Extended Bose–Hubbard model on the square-kagome lattice at filling 1/2

Each site of the infinite square-kagome lattice (a square array of squares of A sites, whose facing sides form triangles with a shared tip B) holds any number of bosons, n = b†b. An A site (2/3 of all) has 2 square bonds and 2 tip bonds, and a B site has 4 tip bonds.
H = −Σ_square K_ij − 2 Σ_tip K_ij + ½ Σ_square n_i n_j + Σ_tip n_i n_j + Σ u_i, with K_ij = b_i†b_j + h.c. and u = 5n(n − 1).
Bound e, the lowest energy per site at mean density ⟨n⟩ = 1/2.

Bounds and percentage ranges are rounded outwards (lower ends down, upper ends up). Gaps and other percentages come from the printed numbers.

Anderson's bound writes H as a sum of overlapping cluster Hamiltonians h, each at least its lowest level. A chemical potential handles the density: replacing u by v = u + n shifts e by 0.5. Each h conserves N = Σ n, so small N can be diagonalized (levels at or near the minimum are rounded down, to certified floors). For the tail of large N, h is bounded by a sum of one-site floors, since ±K_ij ≤ n_i + n_j, and n_i n_j ≥ 0.
A square bond has h = −K₁₂ + ½n₁n₂ + (1/6)(v₁ + v₂). On |1, 1⟩, |2, 0⟩ (symmetrized) it is [5/6, −2; −2, 2]. For N = 0…3 the lowest levels are 0, −0.8334, −0.667, 0.559. For whole n the floor is (5/6)n² − (5/3)n ≥ n − 2 on each end, so h ≥ N − 4, which is at least 0 from N = 4 on.
A tip bond, from A to B, has h = −2K₁₂ + n₁n₂ + (1/3)v₁ + ¼v₂. On |0, 2⟩, |1, 1⟩, |2, 0⟩ it is [3, −2√2, 0; −2√2, 19/12, −2√2; 0, −2√2, 4]. For N = 0…3 the lowest levels are 0, −1.7088, −1.59, 0.407. For whole n the floor is (5/3)n² − (10/3)n ≥ 2n − 4 on A and 1.25n² − 3n ≥ 2n − 5 on B, so h ≥ 2N − 9, which is at least −1 from N = 4 on.
So e ≥ −0.5 + 2/3 × (−0.8334) + 4/3 × (−1.7088) ≥ −3.334.

For the star of bonds around an A site, let h be 0.42u + 0.83n at the centre, plus the mean of 0.14u + 0.38n − K + 0.5n n_centre over its 2 square neighbours, plus the mean of 0.11u + 0.295n − 1.12K + 0.66n n_centre over its 2 tip neighbours. For N = 0…6 the lowest levels are 0, −0.615, −0.825, −0.8267, −0.657, −0.314, 0.208, and none is below 0.901 from there to N = 10. For whole n the floor is 2.1n² − 3.39n ≥ 0.9n − 2.19 on the centre, 0.35n² − 0.66n ≥ 0.9n − 1.72 on each of 2 tips and 0.275n² − 0.6875n ≥ 0.9n − 2.2875 on each of 2 tips, so h ≥ 0.9N − 10.205, which is at least −0.305 from N = 11 on.
For the star of bonds around a B site, let h be 0.78u + 1.76n at the centre, plus the mean of 0.88u + 2.28n − 5.76K + 2.68n n_centre over its 4 tip neighbours. For N = 0…5 the lowest levels are 0, −1.776, −2.421, −2.418, −1.858, −0.714, and none is below 1.053 from there to N = 8. For whole n the floor is 3.9n² − 7.9n ≥ 1.8n − 5.8 on the centre and 1.1n² − 1.97n ≥ 1.8n − 3.14 on each of 4 tips, so h ≥ 1.8N − 18.36, which is at least −2.16 from N = 9 on.
The stars add up to H with u replaced by u + 2.35n, so e ≥ −1.175 + 2/3 × (−0.8267) + 1/3 × (−2.421) ≥ −2.534.

Trial states bound e from above. The best Gutzwiller product of one-site states that was found has probabilities P(0), P(1), … ≈ 0.566, 0.395, 0.038, 0.001, <0.001, … with |⟨b⟩| = 0.66 on A, and 0.511, 0.429, 0.058, 0.002, <0.001, … with |⟨b⟩| = 0.71 on B. From its unrounded amplitudes, on-site energy 0.4944, neighbours' interaction 0.4237 and hopping −3.0727 give e ≤ −2.154. Products of clusters of 2 sites, holding 1/4 of the square bonds and 1/4 of the tip bonds, give −2.183. Those of 3 sites, holding 1/2 of the square bonds and 1/2 of the tip bonds, give −2.223. Those of 4 sites, holding 3/8 of the square bonds and 9/16 of the tip bonds, give −2.228.

In the table, a cluster's bonds first have equal weights within a class, each with its share of its ends. Then each u, n, K_ij and n_i n_j gets its own weight. The chemical potential is optimized for every entry. Sectors up to the listed N (lower for a row's smaller clusters) are certified one by one, on symmetric states, which hold the lowest level by Perron–Frobenius. A double star is a bond and every bond that touches it. A star's rim is the bonds among its tips. 'With all neighbours' adds every adjacent site, and all bonds among them. An asterisk means that the tail's floor is reached, so a higher N could do better. Gaps from the reweighted bounds to −2.228 are relative to T = 3.06, the size of the hopping energy in the cluster product.
clusters | sites | N ≤ | states in the largest sector | e ≥ (equal) | e ≥ (reweighted) | gap | seconds
bonds | 2, 2 | 24 | 25 | −3.334 | −3.334 | 36% | 0.2
triangles | 3 | 7 | 20 | −2.728 | −2.728 | 16% | 0.04
4-rings + tip bonds | 4, 2 | 8 | 29 | −3.203 | −3.158* | 30% | 0.08
stars | 5, 5 | 10 | 336 | −2.539 | −2.533 | 10% | 0.4
stars with their rims | 5, 5 | 10 | 511 | −2.582 | −2.531 | 9.9% | 0.5
double stars | 7, 7 | 17 | 57882 | −2.495 | −2.458 | 7.5% | 79
bonds with all neighbours | 7, 7 | 17 | 57882 | −2.520 | −2.458 | 7.5% | 91

For the bonds with all neighbours, leaving the weights of n, of u or of the bonds unoptimized gives −2.470, −2.488 or −2.512. With all weights free, also making equivalent sites agree on every P(n) up to n = 4 adds nothing visible. Thus −2.458 ≤ e ≤ −2.228, and the Gutzwiller bound is too high by 2.4% to 10% of T.

With the hopping scaled by s, using reweighted stars with their rims:
s | e ≥ | Gutzwiller e ≤ | its largest |⟨b⟩|
1/4 | −0.287 | −0.082 | 0.58
1/2 | −0.982 | −0.695 | 0.65
3/4 | −1.741 | −1.401 | 0.69
5/4 | −3.337 | −2.933 | 0.73
3/2 | −4.153 | −3.728 | 0.74
2 | −5.802 | −5.345 | 0.75
As e is concave in s, the true hopping energy at s = 1 is at least (−5.802 + 2.228)/1 = −3.574 and at most (−2.228 + 0.287)/0.75 = −2.588.